Electrons at fillings 1/5, 3/8 and 3/5 of the n = 3 Landau level, above a metal gate

Spin-polarized electrons on the infinite plane are confined to the n = 3 Landau level, with ν particles per flux quantum. Lengths are in magnetic lengths ℓ, and energies in e²/ℓ. A metal plane at distance 6 gives each charge an opposite image. The pair potential is v(r) = 1/r − 1/√(r² + 144), with transform v̂(k) = 2π(1 − exp(−12k))/k. The level's form factor is F = 1 − (3/2)x + (3/8)x² − (1/48)x³, with x = k². We bound ε, the least interaction energy per particle less the uniform mean field, in this projected model.

Bounds are rounded outwards: lower ones and their terms down, and upper ones (the trial states' energies) up. Gaps and percentages come from the printed numbers.

The guiding centres Rⱼ have a structure factor s = ⟨|Σⱼ exp(ik·Rⱼ)|²⟩/N ≥ 0, averaged over angles and without the mean density's peak. Write x = k² and [f] = ∫s f exp(−x/2) dx. A particle has on average aₘ = 2ν − 2(−1)ᵐ + [Lₘ] ≥ 0 partners of relative angular momentum m, with Laguerre's Lₘ(x). The statistics make aₘ = 0 for even m. Pairs of holes can't be negative in number either, so aₘ ≥ 8 − 4/ν for odd m. With U = (1 − (3/2)x + (3/8)x² − (1/48)x³)² v̂/(4π), ε = ε₀ + [U]/2, where ε₀ = −½∫U exp(−x/2) dx = −0.32001, rounded down. Since s ≥ 0, any W ≤ U has [W] ≤ [U]. A certificate is a W whose moment the constraints bound from below. Interval arithmetic proves each inequality for all x > 0.

Those are the pair constraints. For three-fermion operators O, ⟨O†O + OO†⟩ ≥ 0 gives matrix conditions on the same unknowns. T2 is for a pair with odd m and a hole with angular momentum j about it, up to some m + j. Its diagonal is aₘ/4 + [ψ] ≥ 1, where ψ = 2(i!/(i + l)!) xˡ Lᵢ⁽ˡ⁾(x)² exp(−x/2), i = min(m, j) and l = |m − j|. T1 is for three particles, up to some total angular momentum, and starts with 3a₁ + a₃ ≥ 16 − 16/(3ν).

ν = 1/5.
W = 0.0674L₀ + 0.0299L₂ + 0.0076L₃ + 0.0327L₄ + 0.0172L₅ + 0.0482L₆ + 0.01L₇ = 0.213 − 0.6586x + 1.3539x²/2 − 1.6244x³/6 + 1.1917x⁴/24 − 0.5164x⁵/120 + 0.1182x⁶/720 − 0.01x⁷/5040 ≤ U

x | 0.5 | 0.9 | 2 | 4.1 | 7 | 9.9 | 15
U | 0.0823 | 0.0020 | 0.1571 | 0.0197 | 0.5651 | 1.149 | 7.141
W | 0.0221 | 0.0013 | 0.1047 | 0.0196 | 0.4854 | 1.148 | 5.775

So [W] = 0.2868 − 0.426ν + 0.0076a₃ + 0.0172a₅ + 0.01a₇, and ε ≥ −0.32001 + 0.10080 = −0.21921.

ν = 3/8. Use T2 for m = 5 and j = 4, with ψ = (2/5)x(5 − 10x + 5x² − (5/6)x³ + (1/24)x⁴)² exp(−x/2). The optimum with pair constraints alone violates it, with a₅/4 + [ψ] = 0.714.
W = 0.0451L₀ + 0.0279L₂ + 0.0215L₄ + 0.007225L₅ + 0.0405L₆ + 0.0051L₇ + 0.0069ψ = 0.147325 − 0.456625x + 0.94375x²/2 − 1.14675x³/6 + 0.843625x⁴/24 − 0.357325x⁵/120 + 0.0762x⁶/720 − 0.0051x⁷/5040 + 0.0069ψ ≤ U

x | 0.5 | 0.8 | 2 | 4.7 | 7 | 10.3 | 15
U | 0.0823 | 0.0005 | 0.1571 | 0.0012 | 0.5651 | 1.028 | 7.141
W | 0.0166 | −0.0003 | 0.0684 | 0.0010 | 0.5057 | 1.027 | 7.117

So [W] = 0.25225 − 0.29465ν + 0.0055a₅ + 0.0051a₇ + 0.0069(a₅/4 + [ψ] − 1), and ε ≥ −0.32001 + 0.07087 = −0.24914.

ν = 3/5. Use T2 for m = 5 and j = 4, with ψ = (2/5)x(5 − 10x + 5x² − (5/6)x³ + (1/24)x⁴)² exp(−x/2). The optimum with pair constraints alone violates it, with a₅/4 + [ψ] = 0.731.
W = 0.0449L₀ + 0.0277L₂ + 0.0214L₄ + 0.0073L₅ + 0.0404L₆ + 0.005L₇ + 0.0072ψ = 0.1467 − 0.4549x + 0.9401x²/2 − 1.1416x³/6 + 0.8389x⁴/24 − 0.3547x⁵/120 + 0.0754x⁶/720 − 0.005x⁷/5040 + 0.0072ψ ≤ U

x | 0.5 | 0.8 | 2 | 4.7 | 7 | 10.2 | 15
U | 0.0823 | 0.0005 | 0.1571 | 0.0012 | 0.5651 | 1.064 | 7.141
W | 0.0166 | −0.0004 | 0.0683 | 0.0007 | 0.5035 | 1.062 | 7.083

So [W] = 0.08936 + 0.0055(a₅ − 4/3) + 0.005(a₇ − 4/3) + 0.0072(a₅/4 + [ψ] − 1), and ε ≥ −0.32001 + 0.04468 = −0.27533.

Upper bounds come from Hartree–Fock states. Uniform occupation gives νε₀, and each density wave adds its direct energy less its exchange.

State | ν = 1/5 | ν = 3/8 | ν = 3/5
uniform occupation | −0.0640 | −0.1200 | −0.1920
stripes | −0.1738 (period 7) | −0.2183 (period 7.1) | −0.2555 (period 7.2)
triangular Wigner crystal | −0.1702 | −0.1956 | −0.2417 (of holes)
triangular crystal of 2-particle bubbles | −0.1919 | −0.2038 | −0.2436 (of holes)
triangular crystal of 3-particle bubbles | −0.1657 | −0.2210 | −0.2552 (of holes)
triangular crystal of 4-particle bubbles | −0.1199 | −0.2209 | −0.2569 (of holes)
triangular crystal of 5-particle bubbles | – | −0.2088 | −0.2513 (of holes)

Optimized lower bounds follow, first from the pair constraints up to a given m, and last with one group of them left out.

Constraints | ν = 1/5 | ν = 3/8 | ν = 3/5 | Time
s ≥ 0 alone | −0.3201 | −0.3201 | −0.3201 | –
m ≤ 1 | −0.3201 | −0.3201 | −0.3201 | 0.04 s
m ≤ 3 | −0.3201 | −0.3201 | −0.3201 | 0.05 s
m ≤ 5 | −0.3201 | −0.3201 | −0.3201 | 0.06 s
m ≤ 7 | −0.2192 | −0.2500 | −0.2759 | 0.1 s
m ≤ 11 | −0.2088 | −0.2488 | −0.2753 | 0.2 s
m ≤ 15 | −0.2087 | −0.2488 | −0.2753 | 0.2 s
m ≤ 19 | −0.2086 | −0.2488 | −0.2753 | 0.3 s
pairs and T1 to 15 | −0.2086 | −0.2466 | −0.2717 | 0.3 s
pairs and T2 to 4 | −0.2086 | −0.2486 | −0.2753 | 0.2 s
pairs and T2 to 10 | −0.2084 | −0.2411 | −0.2696 | 0.7 s
pairs and T1 to 15 and T2 to 16 | −0.2077 | −0.2392 | −0.2683 | 1.7 s
m ≤ 19 without the statistics' zeros | −0.2087 | −0.2489 | −0.2753 | –
m ≤ 19 without aₘ ≥ 0 | −0.2364 | −0.2547 | −0.2753 | –
m ≤ 19 without hole pairs | – | – | −0.2782 | –

With gaps relative to the best trial state's gain over uniform occupation:
At ν = 1/5, −0.2077 ≤ ε ≤ −0.1919 (12%); T1 and T2 close 5.4% of the gap that pairs leave.
At ν = 3/8, −0.2392 ≤ ε ≤ −0.2210 (18%); T1 and T2 close 35% of the gap that pairs leave.
At ν = 3/5, −0.2683 ≤ ε ≤ −0.2569 (18%); T1 and T2 close 38% of the gap that pairs leave.

The first amplitudes at the relaxations' optima are uncertified, and 0 means under 0.0005.

m | 1 | 3 | 5 | 7
pseudopotential Vₘ | 0.247 | 0.211 | 0.189 | 0.153
ν = 1/5: aₘ with pair constraints | 0.68 | 0 | 0 | 0
with T1 and T2 | 0.68 | 0 | 0 | 0
in the best trial state | 1.00 | 0.005 | 0.04 | 0.20
ν = 3/8: aₘ with pair constraints | 2.04 | 0.49 | 0 | 0
with T1 and T2 | 1.68 | 0.86 | 0.40 | 0.16
in the best trial state | 1.52 | 0.75 | 0.79 | 1.30
ν = 3/5: aₘ with pair constraints | 2.69 | 1.89 | 1.33 | 1.33
with T1 and T2 | 2.52 | 1.99 | 1.70 | 1.54
in the best trial state | 2.55 | 2.03 | 1.93 | 2.02